Completing the square for H₆⁵⁺ as a piece of the face-centred cubic lattice

Nuclei 1–6, each of charge 1, are fixed at (0,1,1), (1,0,1), (1,1,0), (1,1,2), (2,2,0) and (2,2,2), in units of 1.5/√2. An electron in ℝ³, at distances r₁, …, r₆ from them, has H = −½Δ − 1/r₁ − … − 1/r₆ in atomic units. We bound its ground energy E from below by an inequality that holds point by point.

Bounds are rounded outwards (lower ones down, upper ones up). Gaps, and the percentages of them closed, come from the printed numbers.

For any real vector field F, ‖∇ψ + Fψ‖² ≥ 0 shows that E is at least the infimum of W = V + ½div F − ½|F|², V being H's potential. With unit vectors uᵢ pointing away from the nuclei, div uᵢ = 2/rᵢ. So F = u₁ + u₂ + u₃ + u₄ + u₅ + u₆ cancels V exactly, but reaches |F| = 6 far away and proves only E ≥ −18.

The point group C₂v makes the sites within {1,2}, {3,4} and {5,6} equivalent. The distances are
site | to 1 | to 2 | to 3 | to 4 | to 5 | to 6
1 | 0 | 1.5 | 1.5 | 1.5 | 2.60 | 2.60
3 | 1.5 | 1.5 | 0 | 2.12 | 1.5 | 2.60
5 | 2.60 | 2.60 | 1.5 | 2.60 | 0 | 2.12

Keep those cusps but let F = Σ fᵢuᵢ weaken with tᵢ = rᵢ/(rᵢ + 1.5). Then V + ½div F = Σ [(fᵢ − Zᵢ)/rᵢ + ½uᵢ·∇fᵢ], Zᵢ being the charges. Tuning the coefficients, and then searching among round ones nearby, gives
f₁ = 1 − 2.3t₁ − 2.7t₁² + 0.8t₁t₂ + 1.3t₁(t₃+t₄) + 0.8t₁(t₅+t₆),
f₃ = 1 − 1.9t₃ − 2.6t₃² + 1.8t₃(t₁+t₂) − 0.4t₃t₄ + t₃t₅ + 0.1t₃t₆,
f₅ = 1 − t₅ − 1.6t₅² − 0.4t₅(t₁+t₂) + 0.6t₅t₃ + 0.9t₅t₄ + 0.4t₅t₆,
and the others by symmetry. Far away every t is 1, so Σ fᵢ = 2×1 + 2×0.8 + 2×(−0.5) = 2.6 and W = −3.38. At some nearer points, in floating point, with W from the two rounded columns before it:
point | all tᵢ | all fᵢ | V + ½div F | ½F² | W
centroid | 0.45 0.45 0.42 0.42 0.52 0.52 | 0.44 0.44 0.60 0.60 0.29 0.29 | −3.661 | 0.143 | −3.804
midway 1–2 | 0.33 0.33 0.46 0.46 0.62 0.62 | 0.76 0.76 0.35 0.35 0.18 0.18 | −3.448 | 0.260 | −3.708
midway 3–5 | 0.57 0.57 0.33 0.60 0.33 0.60 | 0.19 0.19 0.81 0.45 0.66 0.03 | −3.003 | 0.383 | −3.386
midway 1–3 | 0.33 0.46 0.33 0.53 0.57 0.62 | 0.75 0.44 0.70 0.32 0.26 0.08 | −3.383 | 0.268 | −3.651
midway 3–4 | 0.41 0.41 0.41 0.41 0.55 0.55 | 0.53 0.53 0.57 0.57 0.25 0.25 | −3.762 | 0.062 | −3.824
At a nucleus W stays finite, but can depend on the direction of approach: −3.28 ± 0.39 at 1, −3.39 ± 0.22 at 3 and −3.38 ± 0.31 at 5. The lowest value that a search finds is −3.867, at the distances 0.32, 1.6, 1.7, 1.7, 2.9, 2.9 from the nuclei. Points prove nothing between them, so interval arithmetic covers space, up to symmetry, with about 70000 boxes, and proves W ≥ −3.87 in all of them and beyond. Hence E ≥ −3.87.

W is concave in the coefficients, so tuning them is a convex problem. The proved floors below come from unrounded coefficients, tuned with a penalty on their size and a margin far away to spare boxes; the last column is the optimum without those, on sample points and uncertified. If ten million boxes give no proof, the penalty is raised, and the table counts only the last try. Gaps are measured from the top of −3.7039 ≤ E ≤ −3.7005, which 13 Sturmian shells give in 1.7 s.
terms in fᵢ | coefficients | E ≥ | gap/(−E) | boxes | time | optimum
tᵢ | 3 | −5.43 | 47% | 2000 | 1.1 s | −5.41
up to tᵢ² | 6 | −5.26 | 42% | 10000 | 0.4 s | −5.20
up to tᵢ⁴ | 12 | −4.15 | 12% | 100000 | 1.0 s | −4.13
up to tᵢ², tᵢtⱼ | 17 | −3.803 | 2.8% | 900000 | 8.2 s | −3.796
up to tᵢ³, tᵢtⱼ | 20 | −3.753 | 1.4% | 2000000 | 19 s | −3.752
up to tᵢ⁴, tᵢtⱼ, tᵢ²tⱼ, tᵢtⱼ² | 45 | −3.732 | 0.85% | 3000000 | 24 s | −3.724

From the optimum −5.20, two more powers of tᵢ close 71% of the gap, and the products tᵢtⱼ instead close 94%. Leaving out one product and its symmetric partners lowers the optimum −3.796 to −3.863 for t₁t₃ (1.5 apart), −3.831 for t₃t₅ (1.5 apart) and −3.822 for t₁t₅ (2.60 apart), but widens the fourth row's optimal gap by under a fifth for t₁t₂ (1.5 apart), t₃t₄ (2.12 apart), t₃t₆ (2.60 apart) or t₅t₆ (2.12 apart).